A parabolic quantum dot with Rashba coupling in a magnetic field

An electron in the continuum plane has H = ½π² + 4.5r² + ½(σ_xπ_y − σ_yπ_x) − 0.1σ_z, with π = p + 1.25(−y, x) for a field B = 2.5, Pauli matrices σ and ħ = m = e = 1. Enclose E, the second level with J = L_z + σ_z/2 = −3/2.

Bounds, including intermediate ones, are rounded outwards (lower ones down, upper ones up). Relative gaps and percentages come from the printed numbers.

The Fock–Darwin frequencies are Ω = √(9 + 1.5625) = 3.25 and Ω ± B/2 = 4.5 and 2. With n₊ and n₋ circular quanta, L_z = n₊ − n₋ and the energy is 3.25 + 4.5n₊ + 2n₋ − 0.1σ_z. The coupling raises n₊ while turning ↑ to ↓, with the squared element (0.5·4.5)²(n₊ + 1)/3.25 = (81/52)(n₊ + 1), and raises n₋ while turning ↓ to ↑, with (4/13)(n₋ + 1). The sector is a chain with energies aᵢ and bonds bᵢ from i to i + 1:
i | n₊, n₋, spin | aᵢ | bᵢ²
0 | 0, 1, ↓ | 5.35 | 8/13
1 | 0, 2, ↑ | 7.15 | 81/52
2 | 1, 2, ↓ | 11.85 | 12/13
3 | 1, 3, ↑ | 13.65 | 81/26
4 | 2, 3, ↓ | 18.35 | 16/13
5 | 2, 4, ↑ | 20.15 | 243/52
6 | 3, 4, ↓ | 24.85 | 20/13
7 | 3, 5, ↑ | 26.65 | 81/13

Cutting the chain gives upper bounds. For lower bounds, Cauchy–Schwarz trades each bond b of the tail for shifts −w and −b²/w of its two sites. If the tail then stays above ε, there are at most as many levels below ε as negative pivots dᵢ = aᵢ − ε − bᵢ²/dᵢ₊₁.

Keep 3 sites, with w alternating between 0.15 and 0.29 from b₂ on. Site 3 becomes 13.65 − 0.29 − (12/13)/0.15 ≥ 7.2061, and site 4 becomes 18.35 − 0.15 − (81/26)/0.29 ≥ 7.4572. Every two sites these rise by 4.4 and 1.1. At ε = 7.1496:
  d₂ = 4.7004 − 0.15 ≈ 4.5504
  d₁ = 0.0004 − (81/52)/4.5504 ≈ −0.34192
  d₀ = −1.7996 + (8/13)/0.34192 ≈ 0.00019
With one negative pivot, E ≥ 7.1496. The plain cut at ε = 7.1584 has
  d₂ = 4.6916
  d₁ = −0.0084 − (81/52)/4.6916 ≈ −0.340417
  d₀ = −1.8084 + (8/13)/0.340417 ≈ −0.00066
With two negative pivots, E ≤ 7.1584.

Keep 6 sites, with w alternating between 0.27 and 0.083 from b₅ on. Site 6 becomes 24.85 − 0.083 − (243/52)/0.27 ≥ 7.459307692, and site 7 becomes 26.65 − 0.27 − (20/13)/0.083 ≥ 7.844318813. Every two sites these rise by 0.73 and 2.8. At ε = 7.149723229:
  d₅ = 13.000276771 − 0.27 ≈ 12.7302768
  d₄ = 11.200276771 − (16/13)/12.7302768 ≈ 11.103596294
  d₃ = 6.500276771 − (81/26)/11.103596294 ≈ 6.2197023938
  d₂ = 4.700276771 − (12/13)/6.2197023938 ≈ 4.55186501998
  d₁ = 0.000276771 − (81/52)/4.55186501998 ≈ −0.341932916865
  d₀ = −1.799723229 + (8/13)/0.341932916865 ≈ 0.0000000063
With one negative pivot, E ≥ 7.149723229. The plain cut at ε = 7.149723302 has
  d₅ = 13.000276698
  d₄ = 11.200276698 − (16/13)/13.000276698 ≈ 11.1056041568
  d₃ = 6.500276698 − (81/26)/11.1056041568 ≈ 6.21975304783
  d₂ = 4.700276698 − (12/13)/6.21975304783 ≈ 4.551866155656
  d₁ = 0.000276698 − (81/52)/4.551866155656 ≈ −0.34193290449
  d₀ = −1.799723302 + (8/13)/0.34193290449 ≈ −0.0000000016
With two negative pivots, E ≤ 7.149723302.

In exact arithmetic, with gaps relative to the oscillator energy 3.25:
sites | first w | lower | upper | relative gap | seconds
2 | 0.35 | 7.14 | 7.45 | 0.095 | 0.04
3 | 0.15 | 7.1496 | 7.1584 | 0.0027 | 0.04
4 | 0.29 | 7.14970 | 7.15011 | 1.3e-4 | 0.04
5 | 0.097 | 7.1497232 | 7.1497267 | 1.1e-6 | 0.04
6 | 0.27 | 7.149723229 | 7.149723302 | 2.2e-8 | 0.04

The eigenstate's weights on sites 0 to 5 are about 0.1499, 0.7893, 0.0593, 0.0014, 3.6e-5 and 2.7e-7 (uncertified). They give ⟨σ_z⟩ ≈ 0.581. Second-order perturbation theory from site 1 gives 7.15 + (8/13)/1.8 − (81/52)/4.7 ≈ 7.1605, which is above the best upper bound by 0.33% of 3.25.

The lowest level at six values of J:
J | without the coupling | lower | upper
3/2 | 7.65 | 7.05633 | 7.05634
1/2 | 3.15 | 2.83636 | 2.83637
−1/2 | 3.35 | 3.17324 | 3.17325
−3/2 | 5.35 | 5.02493 | 5.02494
−5/2 | 7.35 | 6.89455 | 6.89456
−7/2 | 9.35 | 8.77682 | 8.77683
Of these, J = 1/2 is the lowest. Any other J has n₊ ≥ 2 or n₋ ≥ 4, so its quanta carry at least 8. Completing squares with a share 0.2 of that energy absorbs the coupling, and leaves at least 3.25 + 0.8·8 + min(−0.1 − (9/26)/0.2, 0.1 − (2/13)/0.2) ≥ 7.819, so J = 1/2 is the ground state.